NO¹⁴⁺ at a bond length of 2.5, lowest π state: a lower bound from the local energy, built term by term

An electron moves around two fixed nuclei on the z axis: A, of charge 8, at z = −1.25, and B, of charge 7, at z = 1.25. Its distances are a from A and b from B. E is the lowest level with angular momentum 1 about the z axis. In atomic units, without the constant Coulomb energy between A and B,
  H = −∇²/2 + V, with V = −8/a − 7/b.
A large variational calculation gives E ≈ −10.78168 (computed), and the continuum for this symmetry starts at 0. The task is to prove a lower bound without a basis set.

The configurations are |a − b| ≤ 2.5 ≤ a + b. Let c = (a² + b² − 6.25)/(2ab), the cosine of the angle between the directions to A and B. The lowest state is unique and has no nodes beyond those that its symmetry forces, so it is χ times a function of a and b, where χ = x + iy. As ∇²χ = 0, ∇²(χf) = χΔf, where Δf = ∇²f + 2∇χ·∇f/χ. Then
  |∇a|² = 1, |∇b|² = 1, ∇a·∇b = c, Δa = 4/a, Δb = 4/b.

The local energy of φ = χ exp(−S) is
  W = Hφ/φ = V + ΔS/2 − |∇S|²/2.
For any state ψ of this form, integration by parts gives ⟨ψ|H − W|ψ⟩ = ∫|∇ψ − ψ∇φ/φ|²/2 ≥ 0, so E ≥ inf W (Barta's inequality). Here S must be finite inside the region. It may have cusps, but no kink across a surface, which would add a delta function to W. W is concave in the coefficients of S, so optimizing them is a convex problem with one constraint for each configuration, and only a few constraints are active. Adding a multiple of f to S changes W at the rate Δf/2 − ∇S·∇f. It can raise the best bound by at most its coefficient times the sum of these rates, weighted by the active constraints' Lagrange multipliers. Limits are for ε → 0⁺. Where W diverges, the constraint is that its leading coefficient is not negative, and the rates are those of that coefficient. The rates use the printed coefficients. Multipliers and optimized values are only computed. The multipliers add up to 1, apart from those where W diverges, and negligible ones are left out. “Proved” means that W ≥ the bound, with its denominators cleared, was verified rigorously for all configurations by Bernstein subdivision. Proved bounds are rounded down, and the gaps and their percentages come from the bounds and E as printed.

Start with S = αa + βb, for which
  W = 2(α − 4)/a + (2β − 7)/b − α²/2 − β²/2 − αβc.
With β = 3.5 and α = 4, E ≥ −28.2 is proved, which leaves a gap of 17 to the computed E.
At the optimum, the active constraints are:
  (1) a = 0.5, b = 3 (on the axis, on the side of A): W = −α²/2 − αβ − β²/2 + 4α + 2β/3 − 55/3, multiplier 1
  (2) a = 2.5 + ε, b = ε (at B): εW → 2β − 7, multiplier 3.4
  (3) a = ε, b = 2.5 + ε (at A): εW → 2α − 8, multiplier 1.8
Constraint (1) lies on a = b − 2.5, where
  W = (2β − 7)/b − (α + β)²/2 + 4(α − 4)/(2b − 5).

Each new term comes from a scan of simple ones, with constants sized from the variational wave function. Every candidate in turn is added, with all the coefficients roughly optimized, and one is picked by how much of the gap it closes, with a penalty for a long Δf. The other candidates shown are sampled afterwards, favouring those that gain, but leaving out any that beat it or nearly tie. Pairs of the candidates shown are tried too, though some may be skipped. A pair is kept only if it looks clearly better than those tried that include the term picked and have no tiny coefficient. The search also tries dropping a term that it added earlier, or changing any constant in it. These tries are reported only when they are adopted.

Round 1. About 40 candidates are tried for a term γf, including these:
  f = ln(1 + b), Δf = 4/(b(1 + b)) − 1/(1 + b)².
  f = ab/(a + b), Δf = −(25ab − 8a⁴ − 8a³b − 8ab³ − 8b⁴)/(2ab(a + b)³).
  f = a/(3 + b), Δf = 4/(a(3 + b)) − 4a/(b(3 + b)²) − 2c/(3 + b)² + 2a/(3 + b)³.
  f = ln(10 + (a − b)²), Δf = 8(a − b)/(a(10 + (a − b)²)) − 8(a − b)/(b(10 + (a − b)²)) + 4(1 − c)/(10 + (a − b)²) + 8(a − b)²(c − 1)/(10 + (a − b)²)².
  f = ln(2 + a² + b²), Δf = (65 + 12a² + 12b²)/(2 + a² + b²)².
  f = ln(a + b), Δf = 4/(a(a + b)) + 4/(b(a + b)) − 2(1 + c)/(a + b)².
With all the coefficients optimized again:
  f | rates at (1), (2), (3) | weighted sum | best γ | bound
  ln(1 + b) | −1.7, 2, 0 | 5.1 | no gain (meaning under about 1% of what is left to gain)
  ab/(a + b) | −2.9, 2, 2 | 7.5 | 4.7 | −11.9
  a/(3 + b) | −0.51, −0.56, 0.36 | −1.8 | −17 | −17.7
  ln(10 + (a − b)²) | −1.0, −0.62, −0.62 | −4.2 | −5.5 | −11.0
  ln(2 + a² + b²) | −4.0, 0, 0 | −4 | no gain
  ln(a + b) | −3.1, 0.8, 0.8 | 1.1 | no gain
Keep ln(10 + (a − b)²), so that S = αa + βb + γ ln(10 + (a − b)²).
With γ = −5.5, β = 1.84 and α = 2.37, E ≥ −11.04 is proved, which leaves a gap of 0.26.
At the optimum, the active constraints are:
  (1) a = 0.497, b = 2.524 (on the side of A): multiplier 0.99
  (2) a = 2.76, b = 0.26 (on the axis, on the side of B): multiplier 0.01
Constraint (2) lies on a = 2.5 + b, where
  W = (26β − 8γ − 91)/(13b) − (α + β)²/2 + 4(13α + 4γ − 52)/(13(5 + 2b)).

Round 2. About 35 candidates are tried for a term δf, including these:
  f = ln(20 + a² + b²), Δf = (425 + 12a² + 12b²)/(20 + a² + b²)².
  f = ab/(1 + a + b), Δf = 4a/(b(1 + a + b)) + 4b/(a(1 + a + b)) + 2c/(1 + a + b) − 2a(3 + c)/(1 + a + b)² − 2b(3 + c)/(1 + a + b)² + 4ab(1 + c)/(1 + a + b)³.
  f = ab/(5 + ab), Δf = −5(125 − 100a² − 25ab − 100b² − 4a³b − 4ab³)/(4ab(5 + ab)³).
  f = (a − b)²/(3 + (a − b)²), Δf = 3(75 − 135a² + 270ab − 135b² − 4a⁴ + 16a³b − 24a²b² + 16ab³ − 4b⁴)/(2ab(3 + a² − 2ab + b²)³).
  f = ln(2 + b²), Δf = 10/(2 + b²) − 4b²/(2 + b²)².
With all the coefficients optimized again:
  f | rates at (1), (2) | weighted sum | best δ | bound
  ln(20 + a² + b²) | 0.048, −0.58 | 0.042 | 1.8 | −10.960
  ab/(1 + a + b) | −0.12, 2.1 | −0.098 | −0.43 | −11.000
  ab/(5 + ab) | −0.12, 1.2 | −0.11 | −0.40 | −11.000
  (a − b)²/(3 + (a − b)²) | −0.15, −1.2 | −0.16 | −0.85 | −10.922
  ln(2 + b²) | −0.090, 1.3 | −0.076 | −0.80 | −10.989
Keep (a − b)²/(3 + (a − b)²), so that S = αa + βb + γ ln(10 + (a − b)²) + δ(a − b)²/(3 + (a − b)²).
With δ = −0.9, γ = −5, β = 1.84 and α = 2.33, E ≥ −10.926 is proved, which leaves a gap of 0.14.
At the optimum, the active constraints are:
  (1) a = 0.648, b = 2.374 (on the side of A): multiplier 0.796
  (2) a = 0.27, b = 2.77 (on the axis, on the side of A): multiplier 0.2
  (3) a = 2.8, b = 0.3 (on the axis, on the side of B): multiplier 0.004

Round 3. About 35 candidates are tried for a term ηf, including these:
  f = b²/(2 + b²), Δf = 4(10 + b²)/(2 + b²)³.
  f = a/(a + b), Δf = 4/(a(a + b)) − 2(3 + c)/(a + b)² − 4a/(b(a + b)²) + 4a(1 + c)/(a + b)³.
  f = ab/(a + b).
  f = ln(a + b).
  f = b²/(5 + b²), Δf = 10(25 + b²)/(5 + b²)³.
  f = ab, Δf = 4a/b + 4b/a + 2c. It makes ε²W → −2η² at a = 1/ε + 2.5, b = 1/ε, so η = 0.
With all the coefficients optimized again:
  f | rates at (1), (2), (3) | weighted sum | best η | bound
  b²/(2 + b²) | 0.070, −0.45, 1.1 | −0.030 | −0.55 | −10.912
  a/(a + b) | −0.33, 0.89, −0.67 | −0.087 | −0.21 | −10.911
  ab/(a + b) | −0.69, 2.4, 1.8 | −0.062 | no gain
  ln(a + b) | −0.095, −0.29, −0.52 | −0.14 | −0.40 | −10.873
  b²/(5 + b²) | 0.13, −0.64, 0.47 | −0.023 | −0.59 | −10.914
Keep ln(a + b), so that S = αa + βb + γ ln(10 + (a − b)²) + δ(a − b)²/(3 + (a − b)²) + η ln(a + b).
With η = −0.4, δ = −0.9, γ = −5, β = 1.984 and α = 2.464, E ≥ −10.875 is proved, which leaves a gap of 0.093.
The search went further, but those steps are left out, as each gained little or was not proved.

In all, S = 2.464a + 1.984b − 5 ln(10 + (a − b)²) − 0.9(a − b)²/(3 + (a − b)²) − 0.4 ln(a + b)
gives E ≥ −10.875. The gap is 0.54% of the first one, and 0.87% of the binding energy. Optimized, all the terms give −10.873, and leaving out one that was added earlier would give:
  without ln(10 + (a − b)²): −15.8
  without (a − b)²/(3 + (a − b)²): −10.98